The mixture A₃B₃C₂ in a one-dimensional trap, with Gaussian forces

Three bosons A of mass 3, three bosons B of mass 1 and two bosons C of mass 1 move in ℝ, each with p²/2m + ½mx² (ħ = ω = 1). A pair at distance r has V = 0.4 exp(−r²/2.25) for AA, V = −0.6 exp(−r²/2.25) for AB, V = 0.2 exp(−r²/2.25) for AC, V = −0.4 exp(−r²/2.25) for BB, V = 0.8 exp(−r²/2.25) for BC and V = 0.2 exp(−r²/2.25) for CC. E is the ground-state energy.

Bounds, including those on the pairs' levels, are rounded outwards (lower ones down, upper ones up). The gap and percentages come from the printed numbers.

The total mass is 9 + 3 + 2 = 14. Post's identity makes H − 1/2 a sum of pair terms ½wp² + ½kr² + V, with k = mm′/14 and w = (m + m′)²/(14mm′). Bazley's projection certifies their levels.
pair | number | k | w | √(wk) | first order | level ≥
AA | 3 | 9/14 | 2/7 | 0.4286 | 0.2143 + 0.3513 | 0.5611
AB | 9 | 3/14 | 8/21 | 0.2857 | 0.1429 − 0.4754 | −0.3540
AC | 6 | 3/14 | 8/21 | 0.2857 | 0.1429 + 0.1585 | 0.2976
BB | 3 | 1/14 | 2/7 | 0.14286 | 0.0714 − 0.2910 | −0.2440
BC | 6 | 1/14 | 2/7 | 0.14286 | 0.0714 + 0.5821 | 0.4054
CC | 1 | 1/14 | 2/7 | 0.14286 | 0.0714 + 0.1455 | 0.2054
So E ≥ 0.5 + 3 × 0.5611 − 9 × 0.3540 + 6 × 0.2976 − 3 × 0.2440 + 6 × 0.4054 + 0.2054 = 2.6887.

The internal kinetic energy of A₃, B₃ and C₂ can be reshared, since any normalized mix of pᵢ − P/N, pⱼ − P′/N′ and two species' relative momentum is conjugate to r, with P and P′ their total momenta. A share s from N bosons of total mass M gives like pairs w = 4s/M, and n unlike pairs √w = Σ√(s(N − 1)²/Mn) + √((M + M′)²/14MM′n). A gives 0.392 (was 9/14) to AA, 0.522 (was 3/14) to AB and 0.086 (was 1/7) to AC; B gives 0.589 (was 9/14) to AB, 0.282 (was 3/14) to BB and 0.129 (was 1/7) to BC; C gives 0.412 (was 9/14) to AC, 0.547 (was 3/14) to BC and 0.041 (was 1/7) to CC (1.0 s to optimize).
pair | w, rounded down | √(wk) | first order | level ≥
AA | 0.392 × 4/9 ≥ 0.17422 | 0.33466 | 0.1673 + 0.3605 | 0.5236
AB | [√(0.522 × 4/81) + √(0.589 × 4/27) + √(8/189)]² ≥ 0.43783 | 0.3063 | 0.1532 − 0.4692 | −0.3377
AC | [√(0.086 × 2/27) + √(0.412 × 1/12) + √(121/1512)]² ≥ 0.30030 | 0.25367 | 0.1268 + 0.1619 | 0.2850
BB | 0.282 × 4/3 ≥ 0.37600 | 0.16388 | 0.0819 − 0.2815 | −0.2239
BC | [√(0.129 × 2/9) + √(0.547 × 1/12) + √(25/504)]² ≥ 0.36666 | 0.1618 | 0.0809 + 0.5647 | 0.4209
CC | 0.041 × 2 ≥ 0.082000 | 0.07653 | 0.0383 + 0.1646 | 0.1866
Now E ≥ 0.5 + 3 × 0.5236 − 9 × 0.3377 + 6 × 0.2850 − 3 × 0.2239 + 6 × 0.4209 + 0.1866 = 2.7818.

From above take exp(−½Σar²), with a = 0.56 for AA, 0.35 for AB, 0.15 for AC, 0.15 for BB, −0.036 for BC and 0.072 for CC. A pair has ⟨r²⟩ = (1/2)R and ⟨exp(−r²/2.25)⟩ = (1 + R/2.25)^(−1/2), where R is its resistance in a network of conductances a. Modes within A have stiffness 3 × 0.56 + 3 × 0.35 + 2 × 0.15 = 3.03, within B have stiffness 3 × 0.35 + 3 × 0.15 − 2 × 0.036 = 1.428 and within C have stiffness 3 × 0.15 − 3 × 0.036 + 2 × 0.072 = 0.486. Energies are rounded up.
pair | R | (1/4)a(1/m + 1/m′) | (1/4)kR | ⟨V⟩ | all such pairs
AA | 2/3.03 ≈ 0.6601 | 0.0934 | 0.1061 | 0.3518 | 1.6539
AB | (2/3)/3.03 + (2/3)/1.428 + 1/2.866 ≈ 1.0358 | 0.1167 | 0.0555 | −0.4965 | −2.9187
AC | (2/3)/3.03 + (1/2)/0.486 + 1/0.6681 ≈ 2.7456 | 0.0500 | 0.1471 | 0.1343 | 1.9884
BB | 2/1.428 ≈ 1.401 | 0.0750 | 0.0251 | −0.3140 | −0.6417
BC | (2/3)/1.428 + (1/2)/0.486 + 1/0.4840 ≈ 3.562 | −0.0180 | 0.0637 | 0.4978 | 3.2610
CC | 2/0.486 ≈ 4.115 | 0.0360 | 0.0735 | 0.1190 | 0.2285
With the centre of mass, E ≤ 4.0714.

So 2.7818 ≤ E ≤ 4.0714. The gap 1.2896 is 12% of the trial state's Σ|⟨V⟩| = 10.4, and resharing closed 7% of Post's. Gaussians of the unrounded widths overshoot the reshared levels by totals of 0.0009 for AA, 0.0213 for AB, 0.1425 for AC, 0.0063 for BB, 0.9980 for BC and 0.0109 for CC, leaving 0.1097 for the trial state's extra kinetic energy and rounding. Whether E is above the free 4 stays open.

Changing only AB gives:
V for AB | A's share to AB | Post | reshared | upper
0.6 exp(−r²/2.25) | 0.103 | 11.047 | 11.247 | 12.317
−0.3 exp(−r²/2.25) | 0.424 | 4.964 | 5.041 | 6.278
−1.2 exp(−r²/2.25) | 0.655 | −2.012 | −1.847 | −0.489